Handy–Bessis bounds for the well x⁴ − x³ + 0.25x² + 5x

A particle on the whole line has H = ½p² + V, with V = x⁴ − x³ + 0.25x² + 5x and ħ = m = 1. Bound the lowest level, E₀.

Bounds, including derived ones, are rounded outwards (lower ones down, upper ones up). Widths come from the printed numbers.

The lowest state has no node, so μₜ = ∫xᵗψ dx are the moments of a positive measure. For a test function h, (H − E)h = R with
  R = −0.5h″ + (x⁴ − x³ + 0.25x² + 5x − E)h.
At E = E₀, ∫Rψ dx = 0. Taking h = xᵗ gives
  μₜ₊₄ − μₜ₊₃ + 0.25μₜ₊₂ + 5μₜ₊₁ − Eμₜ − 0.5t(t − 1)μₜ₋₂ = 0
With μ₀ = 1, in terms of E, μ₁, μ₂ and μ₃,
  μ₄ = E − 5μ₁ − 0.25μ₂ + μ₃
  μ₅ = E − 5μ₁ + Eμ₁ − 5.25μ₂ + 0.75μ₃
  μ₆ = (16 + 12E − 60μ₁ + 16Eμ₁ − 83μ₂ + 16Eμ₂ − 72μ₃)/16
  μ₇ = (16 − 72E + 408μ₁ + 12Eμ₁ − 42μ₂ + 16Eμ₂ − 155μ₃ + 16Eμ₃)/16

Their Hankel matrix must be positive. For instance,
  μ₂μ₄ − μ₃² = Eμ₂ − 5μ₁μ₂ − 0.25μ₂² + μ₂μ₃ − μ₃² ≥ 0
Where that fails, some h has R > 0, which the integral above forbids at E₀. At E = −2,
  h = x⁴ + 3x³ + x² − 1.4x + 1.8
  h″ = 12x² + 18x + 2
  R = x⁸ + 2x⁷ − 1.75x⁶ + 3.35x⁵ + 20.45x⁴ + 8.85x³ − 10.55x² − 2.8x + 2.6
R is positive, with minimum 0.082 at x ≈ −0.858. As h > 0 too, the local energy E + R/h exceeds E, and E₀ > −2 (Barta).
At E = −0.6,
  h = x⁸ − 7x⁶ + 7x⁵ + 24x⁴ − 23x³ − 12x² + 37x − 13
  h″ = 56x⁶ − 210x⁴ + 140x³ + 288x² − 138x − 24
  R = x¹² − x¹¹ − 6.75x¹⁰ + 19x⁹ + 15.85x⁸ − 80.25x⁷ + 19.8x⁶ + 167.45x⁵ − 48.6x⁴ − 121.55x³ + 30.55x² + 26.2x + 4.2
R is positive, with minimum 0.68 at x ≈ −1.20. Here h changes sign at x ≈ −1.58 and 0.442. Kept only where h < 0, so that hR < 0, the test function is a trial state of energy below E, so E₀ < −0.6.
The table has the best bounds found as more moments are used, each with an exactly checked h. Diagonalization guides the search for E. The interval's width is relative to the first excitation energy, E₁ − E₀ ≈ 3.26.

moments up to | matrix size | E₀ | width | seconds
x⁴ | 3 | ≥ −3.0 | — | 0.02
x⁶ | 4 | ≥ −3.0 | — | 0.02
x⁸ | 5 | ≥ −1.9 | — | 0.03
x¹⁰ | 6 | [−1.8, 0.2] | 0.61 | 0.03
x¹² | 7 | [−1.47, −0.73] | 0.23 | 0.04
x¹⁴ | 8 | [−1.23, −0.87] | 0.11 | 0.05
x¹⁶ | 9 | [−1.22, −1.087] | 0.041 | 0.06
x²⁰ | 11 | [−1.140, −1.116] | 0.0074 | 0.08
x²⁴ | 13 | [−1.1288, −1.1253] | 0.0011 | 0.1
x²⁸ | 15 | [−1.12798, −1.12747] | 1.6×10⁻⁴ | 0.2
x³² | 17 | [−1.127836, −1.127765] | 2.2×10⁻⁵ | 0.2
x⁴⁰ | 21 | [−1.1277893, −1.1277880] | 4.0×10⁻⁷ | 0.5

Any positive factor may multiply both the measure and the test function, which changes the recursion. With moments up to x¹⁶, and factors scaled to the diagonalized state's size:

factor | E₀ | width
exp(−0.16x²) | [−1.18, −1.099] | 0.025
exp(−0.4x²) | [−1.143, −1.105] | 0.012
exp(−x²) | [−1.1324, −1.1253] | 0.0022

With the factor exp(−x²),
  R = −0.5h″ + 2xh′ + (x⁴ − x³ − 1.75x² + 5x + 1 − E)h
  μₜ₊₄ − μₜ₊₃ − 1.75μₜ₊₂ + 5μₜ₊₁ + [(2t + 1) − E]μₜ − 0.5t(t − 1)μₜ₋₂ = 0
At E = −1.15,
  h = x⁸ + x⁷ − 3x⁶ + 2x⁵ + 1.6x⁴ − 7x³ + 13.5x² − 12.78x + 6.32
  h′ = 8x⁷ + 7x⁶ − 18x⁵ + 10x⁴ + 6.4x³ − 21x² + 27x − 12.78
  h″ = 56x⁶ + 42x⁵ − 90x⁴ + 40x³ + 19.2x² − 42x + 27
  R = x¹² − 5.75x¹⁰ + 8.25x⁹ + 28x⁸ − 10.95x⁷ − 42.75x⁶ − 2.73x⁵ + 21.715x⁴ + 6.495x³ − 1.535x² − 0.437x + 0.088
R is positive, with minimum 0.015 at x ≈ −0.893. Also h > 0, so E₀ > −1.15.
At E = −0.5,
  h = x⁴ + x³ − x² + 1.4x − 0.4
  h′ = 4x³ + 3x² − 2x + 1.4
  h″ = 12x² + 6x − 2
  R = x⁸ − 3.75x⁶ + 5.65x⁵ + 14.45x⁴ + 0.45x³ − 3.8x² − 0.1x + 0.4
R is positive, with minimum 0.093 at x ≈ −0.439. Here h changes sign at x ≈ −1.94 and 0.329, so E₀ < −0.5.

moments up to | E₀ with this factor | width | seconds
x⁴ | ≥ −3.9 | — | 0.02
x⁶ | [−1.7, 2.1] | 1.2 | 0.03
x⁸ | [−1.60, −0.71] | 0.27 | 0.03
x¹⁰ | [−1.31, −1.01] | 0.092 | 0.03
x¹² | [−1.145, −1.05] | 0.029 | 0.04
x¹⁴ | [−1.144, −1.118] | 0.0080 | 0.05
x¹⁶ | [−1.1324, −1.1253] | 0.0022 | 0.06
x²⁰ | [−1.12815, −1.12761] | 1.7×10⁻⁴ | 0.09
x²⁴ | [−1.127797, −1.127756] | 1.3×10⁻⁵ | 0.1
x²⁸ | [−1.1277905, −1.1277875] | 9.2×10⁻⁷ | 0.2
x³² | [−1.12778892, −1.12778870] | 6.7×10⁻⁸ | 0.2

E₀ is concave in the coefficient of x⁴ in V, with slope ⟨x⁴⟩. The same method gives E₀ ≥ −1.1812415 at 0.93 and E₀ ≥ −1.0772146 at 1.07. The chords to E₀ ≤ −1.12778870 at 1 put ⟨x⁴⟩ in [0.722, 0.764], and diagonalization gives 0.742.

Perturbation theory about the oscillator 2x², whose lowest state is exp(−x²), multiplies that state by 1 + h₁ + h₂ + …, with
  h₁ = (−54x + 6x² + 4x³ − 3x⁴)/24
  h₂ = (−6480x + 52695x² − 8640x³ − 7830x⁴ + 6864x⁵ − 160x⁶ − 480x⁷ + 180x⁸)/23040
Its partial sums, of the terms as rounded, compare with the best bounds on E₀ as follows.

order | energy term | sum | (sum − nearer bound)/(E₁ − E₀)
0 and 1 | 0.75 | 0.7500 | 0.58
2 | −1171/512 ≈ −2.2871 | −1.5371 | −0.13
3 | −2875/8192 ≈ −0.3510 | −1.8881 | −0.23
4 | ≈ 0.8050 | −1.0831 | 0.014
5 | ≈ 0.8963 | −0.1868 | 0.29
6 | ≈ −0.7356 | −0.9224 | 0.063

Let E* be the lowest level for V = x⁴ − x³ + 0.125x² + 5x. With test functions exp(−x²) h,
  R = −0.5h″ + 2xh′ + (x⁴ − x³ − 1.875x² + 5x + 1 − E)h
  μₜ₊₄ − μₜ₊₃ − 1.875μₜ₊₂ + 5μₜ₊₁ + [(2t + 1) − E]μₜ − 0.5t(t − 1)μₜ₋₂ = 0
  μ₄ = −1 + E − 5μ₁ + 1.875μ₂ + μ₃
  μ₅ = −1 + E − 8μ₁ + Eμ₁ − 3.125μ₂ + 2.875μ₃
  μ₆ = (−120 + 184E − 1112μ₁ + 64Eμ₁ − 295μ₂ + 64Eμ₂ − 16μ₃)/64
At E = −2,
  h = x² − x + 0.6
  h′ = 2x − 1
  h″ = 2
  R = x⁶ − 2x⁵ − 0.275x⁴ + 6.275x³ + 0.875x² − 2x + 0.8
R is positive, with minimum 0.12 at x ≈ −1.01. Also h > 0, so E* > −2.
At E = −1.05,
  h = x⁶ − 3x⁵ + x⁴ + 8x³ − 10x² + 11x − 4.5
  h′ = 6x⁵ − 15x⁴ + 4x³ + 24x² − 20x + 11
  h″ = 30x⁴ − 60x³ + 12x² + 48x − 20
  R = x¹⁰ − 4x⁹ + 2.125x⁸ + 17.625x⁷ − 20.825x⁶ − 25.15x⁵ + 38.3x⁴ + 28.275x³ − 3.0625x² − 1.95x + 0.775
R is positive, with minimum 0.17 at x ≈ −0.527. Here h changes sign at x ≈ −1.81 and 0.576, so E* < −1.05.
Moments up to x³² put E* in [−1.21129762, −1.21129738], and E* − E₀ in [−0.08350892, −0.08350846].